A sum of squares for the transverse-field Ising model on a graph of six sites and eleven bonds

Each site has a spin ½ with Pauli matrices X, Y, Z, and a string is a product of these. Enclose the lowest eigenvalue E₀ of
  (a) H = −Z₁Z₂ − Z₁Z₃ − Z₁Z₄ − Z₁Z₅ − Z₂Z₄ − Z₂Z₆ − Z₃Z₄ − Z₃Z₅ − Z₃Z₆ − Z₄Z₅ − Z₅Z₆ − 5X₁ − 2X₂ − 5X₃ − 5X₄ − 5X₅ − 2X₆
  (b) H = −2Z₁Z₂ + 2Z₁Z₃ + 2Z₁Z₄ + 2Z₁Z₅ − 2Z₂Z₄ − 2Z₂Z₆ + 2Z₃Z₄ + 2Z₃Z₅ − 2Z₃Z₆ + 2Z₄Z₅ − 2Z₅Z₆ − 3X₁ − 5X₂ − 3X₃ − 3X₄ − 3X₅ − 5X₆

Bounds are rounded outwards (lower ones down, upper ones up). Unless stated otherwise, percentages come from the rounded numbers as printed.

(a) Giving each term its own lowest eigenvalue, E₀ ≥ −35. The aim is to write the energy as a constant plus squares A†A, whose means cannot be negative. H is unchanged by the site permutations (1 3 4 5)(2 6) and (1 4). Average the ground state over the group that these generate, and write ≃ between operators that then have equal means. Then H ≃ −4Z₁Z₂ − 4Z₁Z₃ − 2Z₁Z₄ − Z₂Z₆ − 20X₁ − 4X₂. In A†A, two strings with real coefficients leave a cross term only if they commute, and a relative factor i reverses that. Take
  A₁ = 4 − Z₂Z₆ − 4X₆
    A₁² = 33 − 8Z₂Z₆ − 32X₆ ≃ 33 − 8Z₂Z₆ − 32X₂
  A₂ = Z₁ + 2Z₂ + Z₃ − 10Z₄ + Z₅ + 9iY₄
    A₂†A₂ = 188 + 4Z₁Z₂ + 2Z₁Z₃ − 20Z₁Z₄ + 2Z₁Z₅ + 4Z₂Z₃ − 40Z₂Z₄ + 4Z₂Z₅ − 20Z₃Z₄ + 2Z₃Z₅ − 20Z₄Z₅ − 180X₄ ≃ 188 − 36Z₁Z₂ − 36Z₁Z₃ − 18Z₁Z₄ + 8Z₁Z₆ − 180X₁
Let W = 9A₁² + 8A₂†A₂, and compare it with the energy term by term:
operator | coefficient in W | in 72H
Z₁Z₂ | 8·(−36) = −288 | −288
Z₁Z₃ | 8·(−36) = −288 | −288
Z₁Z₄ | 8·(−18) = −144 | −144
Z₂Z₆ | 9·(−8) = −72 | −72
X₁ | 8·(−180) = −1440 | −1440
X₂ | 9·(−32) = −288 | −288
Z₁Z₆ | 8·8 = 64 | 0
1 | 9·33 + 8·188 = 1801 | 0
So 72H ≃ W − 1801 − 64Z₁Z₆. As ⟨W⟩ ≥ 0 and no string's mean exceeds 1 in size, E₀ ≥ (−1801 − 64)/72 = −1865/72 ≥ −25.9028.

For an upper bound, take these blocks side by side (unnormalized, with Z = 1 on ↑):
  5|↑↑↑⟩ + 4|↑↑↓⟩ + 4|↑↓↑⟩ + 4|↑↓↓⟩ + 4|↓↑↑⟩ + 4|↓↑↓⟩ + 4|↓↓↑⟩ + 5|↓↓↓⟩ on sites 1, 4 and 5, with ⟨X₁⟩ = ⟨X₄⟩ = ⟨X₅⟩ = 72/73, ⟨Z₁⟩ = ⟨Z₄⟩ = ⟨Z₅⟩ = 0, ⟨Z₁Z₄⟩ = ⟨Z₁Z₅⟩ = ⟨Z₄Z₅⟩ = 9/73
  6|↑↑↑⟩ + 4|↑↑↓⟩ + 5|↑↓↑⟩ + 5|↑↓↓⟩ + 5|↓↑↑⟩ + 5|↓↑↓⟩ + 4|↓↓↑⟩ + 6|↓↓↓⟩ on sites 2, 3 and 6, with ⟨X₂⟩ = ⟨X₃⟩ = 50/51, ⟨Z₂⟩ = ⟨Z₃⟩ = ⟨Z₆⟩ = 0, ⟨X₆⟩ = 49/51, ⟨Z₂Z₆⟩ = ⟨Z₃Z₆⟩ = 10/51
A term's mean is the product of its parts' means in the blocks. This gives ⟨H⟩ = −9/73 − 9/73 − 10/51 − 10/51 − 9/73 − 5·(72/73) − 2·(50/51) − 5·(50/51) − 5·(72/73) − 5·(72/73) − 2·(49/51) ≤ −24.3408.

Hence −25.9028 ≤ E₀ ≤ −24.3408, a gap of 6.4% of the trial energy's depth below the spectrum's mean (at 0). Numerically (uncertified) E₀ ≈ −24.9192, so the lower bound has 63% of the slack. Of the unrounded lower bound's slack in the ground state, in shares rounded to add up, the squares in turn hold 13%, 9%, and the leftover terms 78%.

(b) Term by term, E₀ ≥ −44. Average as before. Then H ≃ −8Z₁Z₂ + 8Z₁Z₃ + 4Z₁Z₄ − 2Z₂Z₆ − 12X₁ − 10X₂. Take
  A₁ = 7 − 7X₆ − iZ₂Y₆ − 2iZ₅Y₆
    A₁†A₁ = 103 − 98X₆ − 14Z₂Z₆ − 28Z₅Z₆ + 4Z₂Z₅ ≃ 103 − 98X₂ − 14Z₂Z₆ − 28Z₁Z₂ + 4Z₁Z₆
  A₂ = 2Z₁ + Z₂ + 2Z₃ + 2Z₄ + 8Z₅ − 3Z₆ − 7iY₅
    A₂†A₂ = 135 + 4Z₁Z₂ + 8Z₁Z₃ + 8Z₁Z₄ + 32Z₁Z₅ − 12Z₁Z₆ + 4Z₂Z₃ + 4Z₂Z₄ + 16Z₂Z₅ − 6Z₂Z₆ + 8Z₃Z₄ + 32Z₃Z₅ − 12Z₃Z₆ + 32Z₄Z₅ − 12Z₄Z₆ − 48Z₅Z₆ − 112X₅ ≃ 135 − 52Z₁Z₂ + 80Z₁Z₃ + 40Z₁Z₄ − 4Z₁Z₆ − 6Z₂Z₆ − 112X₁
Let W = A₁†A₁ + A₂†A₂:
operator | in W | in 10H
Z₁Z₂ | −28 − 52 = −80 | −80
Z₁Z₃ | 80 | 80
Z₁Z₄ | 40 | 40
Z₂Z₆ | −14 − 6 = −20 | −20
X₁ | −112 | −120
X₂ | −98 | −100
Z₁Z₆ | 4 − 4 = 0 | 0
1 | 103 + 135 = 238 | 0
So 10H ≃ W − 238 − 8X₁ − 2X₂. Thus E₀ ≥ (−238 − 8 − 2)/10 = −124/5 = −24.8.

For an upper bound, take these blocks side by side:
  |↑↑↑⟩ + 2|↑↑↓⟩ + 2|↑↓↑⟩ + 2|↑↓↓⟩ + 2|↓↑↑⟩ + 2|↓↑↓⟩ + 2|↓↓↑⟩ + |↓↓↓⟩ on sites 1, 3 and 5, with ⟨X₁⟩ = ⟨X₃⟩ = ⟨X₅⟩ = 12/13, ⟨Z₁⟩ = ⟨Z₃⟩ = ⟨Z₅⟩ = 0, ⟨Z₁Z₃⟩ = ⟨Z₁Z₅⟩ = ⟨Z₃Z₅⟩ = −3/13
  5|↑↑↑⟩ + 4|↑↑↓⟩ + 4|↑↓↑⟩ + 3|↑↓↓⟩ + 3|↓↑↑⟩ + 4|↓↑↓⟩ + 4|↓↓↑⟩ + 5|↓↓↓⟩ on sites 2, 4 and 6, with ⟨X₂⟩ = 31/33, ⟨Z₂⟩ = ⟨Z₄⟩ = ⟨Z₆⟩ = 0, ⟨X₄⟩ = ⟨X₆⟩ = 32/33, ⟨Z₂Z₄⟩ = ⟨Z₂Z₆⟩ = 8/33
This gives ⟨H⟩ = 2·(−3/13) + 2·(−3/13) − 2·(8/33) − 2·(8/33) + 2·(−3/13) − 3·(12/13) − 5·(31/33) − 3·(12/13) − 3·(32/33) − 3·(12/13) − 5·(32/33) = −9917/429 ≤ −23.1165.

Hence −24.8 ≤ E₀ ≤ −23.1165, a gap of 7.3% of the trial energy's depth below the spectrum's mean (at 0). Numerically E₀ ≈ −24.1163, so the upper bound has 59% of the slack. The squares hold 42%, 47%, and the leftover terms 11%.